Conserved strings in an Ising model with transverse fields on some sites on a graph of six sites and eight bonds

Each site has a spin ½ with Pauli matrices X, Y, Z, and a string is a product of these. Find the lowest eigenvalue E₀, and the next, of
  (a) H = 2Z₁Z₂ + 2Z₁Z₃ + 2Z₂Z₄ + 4Z₂Z₅ + 2Z₃Z₅ + 2Z₃Z₆ + 2Z₄Z₆ + 2Z₅Z₆ − 2X₃ − 3X₄
  (b) H = Z₁Z₂ + 3Z₁Z₃ + Z₂Z₄ + 4Z₂Z₅ + 4Z₃Z₅ + 4Z₃Z₆ + 3Z₄Z₆ + 4Z₅Z₆ − X₂ − 2X₃
  (c) H = −2Z₁Z₂ − 2Z₁Z₃ − 2Z₂Z₄ − Z₂Z₅ − Z₃Z₅ − 2Z₃Z₆ − 2Z₄Z₆ − Z₅Z₆ − 4X₄

Lower bounds are rounded down. Percentages come from the rounded numbers as printed.

(a) A sum Σ aP of mutually anticommuting strings squares to Σ a², so it is at least −√(Σ a²). Splitting the terms into such groups,
  −2X₃ + 2Z₁Z₃ ≥ −√(4 + 4) = −2√2
  −3X₄ + 2Z₂Z₄ ≥ −√(9 + 4) = −√13
  2Z₁Z₂ + 4Z₂Z₅ + 2Z₃Z₅ + 2Z₃Z₆ + 2Z₄Z₆ + 2Z₅Z₆ ≥ −14 (term by term)
and E₀ ≥ −14 − 2√2 − √13 ≥ −20.4340.

The independent strings q₁ = Z₁Z₂, q₂ = Z₁Z₅ and q₃ = Z₁Z₆ commute with each other and with every term, so each can be set to ±1. Since Z₃Z₅ = q₂·Z₁Z₃, Z₃Z₆ = q₃·Z₁Z₃, Z₄Z₆ = q₁q₃·Z₂Z₄, Z₁Z₂ = q₁, Z₂Z₅ = q₁q₂, Z₅Z₆ = q₂q₃,
  H = 2q₁ + 4q₁q₂ + 2q₂q₃ + (2 + 2q₂ + 2q₃)Z₁Z₃ − 2X₃ + (2 + 2q₁q₃)Z₂Z₄ − 3X₄.
Here Z₁Z₃ and X₃ anticommute, and Z₂Z₄ and X₄ anticommute, while the two groups commute. In a sector both groups and their product are traceless, so each gives a square root with either sign.

Each row is a sector. Its lowest level is the constant, if any, minus the length of each vector of coefficients.
q₁ q₂ q₃ | constant | coefficients of Z₁Z₃, X₃ | coefficients of Z₂Z₄, X₄ | lowest level
+ + + | 8 | (6, −2) | (4, −3) | 3 − 2√10 ≈ −3.325
+ + − | 4 | (2, −2) | (0, −3) | 1 − 2√2 ≈ −1.828
+ − + | −4 | (2, −2) | (4, −3) | −9 − 2√2 ≈ −11.828
+ − − | 0 | (−2, −2) | (0, −3) | −3 − 2√2 ≈ −5.828
− + + | −4 | (6, −2) | (0, −3) | −7 − 2√10 ≈ −13.325
− + − | −8 | (2, −2) | (4, −3) | −13 − 2√2 ≈ −15.828
− − + | 0 | (2, −2) | (0, −3) | −3 − 2√2 ≈ −5.828
− − − | 4 | (−2, −2) | (4, −3) | −1 − 2√2 ≈ −3.828

Each choice of the q's and of the roots' signs holds two states. So E₀ = −13 − 2√2 ≈ −15.8284, with two states. The next level is −7 − 2√10, and the gap is 6 + 2√2 − 2√10 ≈ 2.5039. The first bound was 29% too low.

(b) Grouping the terms,
  −X₂ + 4Z₂Z₅ ≥ −√(1 + 16) = −√17
  −2X₃ + 4Z₃Z₅ ≥ −√(4 + 16) = −2√5
  Z₁Z₂ + 3Z₁Z₃ + Z₂Z₄ + 4Z₃Z₆ + 3Z₄Z₆ + 4Z₅Z₆ ≥ −16 (term by term)
and E₀ ≥ −16 − 2√5 − √17 ≥ −24.5953.

The independent strings q₁ = Z₁Z₄, q₂ = Z₁Z₅ and q₃ = Z₁Z₆ commute with each other and with every term, so each can be set to ±1. Since Z₂Z₄ = q₁·Z₁Z₂, Z₂Z₅ = q₂·Z₁Z₂, Z₃Z₅ = q₂·Z₁Z₃, Z₃Z₆ = q₃·Z₁Z₃, Z₄Z₆ = q₁q₃, Z₅Z₆ = q₂q₃,
  H = 3q₁q₃ + 4q₂q₃ + (1 + q₁ + 4q₂)Z₁Z₂ − X₂ + (3 + 4q₂ + 4q₃)Z₁Z₃ − 2X₃.
Here Z₁Z₂ and X₂ anticommute, and Z₁Z₃ and X₃ anticommute, while the two groups commute. In a sector both groups and their product are traceless, so each gives a square root with either sign.

q₁ q₂ q₃ | constant | coefficients of Z₁Z₂, X₂ | coefficients of Z₁Z₃, X₃ | lowest level
+ + + | 7 | (6, −1) | (11, −2) | 7 − 5√5 − √37 ≈ −10.263
+ + − | −7 | (6, −1) | (3, −2) | −7 − √13 − √37 ≈ −16.688
+ − + | −1 | (−2, −1) | (3, −2) | −1 − √5 − √13 ≈ −6.842
+ − − | 1 | (−2, −1) | (−5, −2) | 1 − √5 − √29 ≈ −6.621
− + + | 1 | (4, −1) | (11, −2) | 1 − 5√5 − √17 ≈ −14.303
− + − | −1 | (4, −1) | (3, −2) | −1 − √13 − √17 ≈ −8.729
− − + | −7 | (−4, −1) | (3, −2) | −7 − √13 − √17 ≈ −14.729
− − − | 7 | (−4, −1) | (−5, −2) | 7 − √17 − √29 ≈ −2.508

Each choice of the q's and of the roots' signs holds two states. So E₀ = −7 − √13 − √37 ≈ −16.6883, with two states. The next level is −7 − √13 − √17, and the gap is −√17 + √37 ≈ 1.9597. The first bound was 47% too low.

(c) Grouping the terms,
  −4X₄ − 2Z₂Z₄ ≥ −√(16 + 4) = −2√5
  −2Z₁Z₂ − 2Z₁Z₃ − Z₂Z₅ − Z₃Z₅ − 2Z₃Z₆ − 2Z₄Z₆ − Z₅Z₆ ≥ −11 (term by term)
and E₀ ≥ −11 − 2√5 ≥ −15.4722.

The independent strings q₁ = Z₁Z₂, q₂ = Z₁Z₃, q₃ = Z₂Z₅ and q₄ = Z₂Z₆ commute with each other and with every term, so each can be set to ±1. Since Z₄Z₆ = q₄·Z₂Z₄, Z₁Z₂ = q₁, Z₁Z₃ = q₂, Z₂Z₅ = q₃, Z₃Z₅ = q₁q₂q₃, Z₃Z₆ = q₁q₂q₄, Z₅Z₆ = q₃q₄,
  H = −2q₁ − 2q₂ − q₃ − q₁q₂q₃ − 2q₁q₂q₄ − q₃q₄ + (−2 − 2q₄)Z₂Z₄ − 4X₄.
Here Z₂Z₄ and X₄ anticommute. In a sector their sum is traceless, and gives a square root with either sign.

q₁ q₂ q₃ q₄ | constant | coefficients of Z₂Z₄, X₄ | lowest level
+ + + + | −9 | (−4, −4) | −9 − 4√2 ≈ −14.657
+ + + − | −3 | (0, −4) | −7
+ + − + | −3 | (−4, −4) | −3 − 4√2 ≈ −8.657
+ + − − | −1 | (0, −4) | −5
+ − + + | 1 | (−4, −4) | 1 − 4√2 ≈ −4.657
+ − + − | −1 | (0, −4) | −5
+ − − + | 3 | (−4, −4) | 3 − 4√2 ≈ −2.657
+ − − − | −3 | (0, −4) | −7
− + + + | 1 | (−4, −4) | 1 − 4√2 ≈ −4.657
− + + − | −1 | (0, −4) | −5
− + − + | 3 | (−4, −4) | 3 − 4√2 ≈ −2.657
− + − − | −3 | (0, −4) | −7
− − + + | −1 | (−4, −4) | −1 − 4√2 ≈ −6.657
− − + − | 5 | (0, −4) | 1
− − − + | 5 | (−4, −4) | 5 − 4√2 ≈ −0.657
− − − − | 7 | (0, −4) | 3

Each choice of the q's and of the roots' signs holds two states. So E₀ = −9 − 4√2 ≈ −14.6569, with two states. The next level is −3 − 4√2, and the gap is 6. The first bound was 5.6% too low.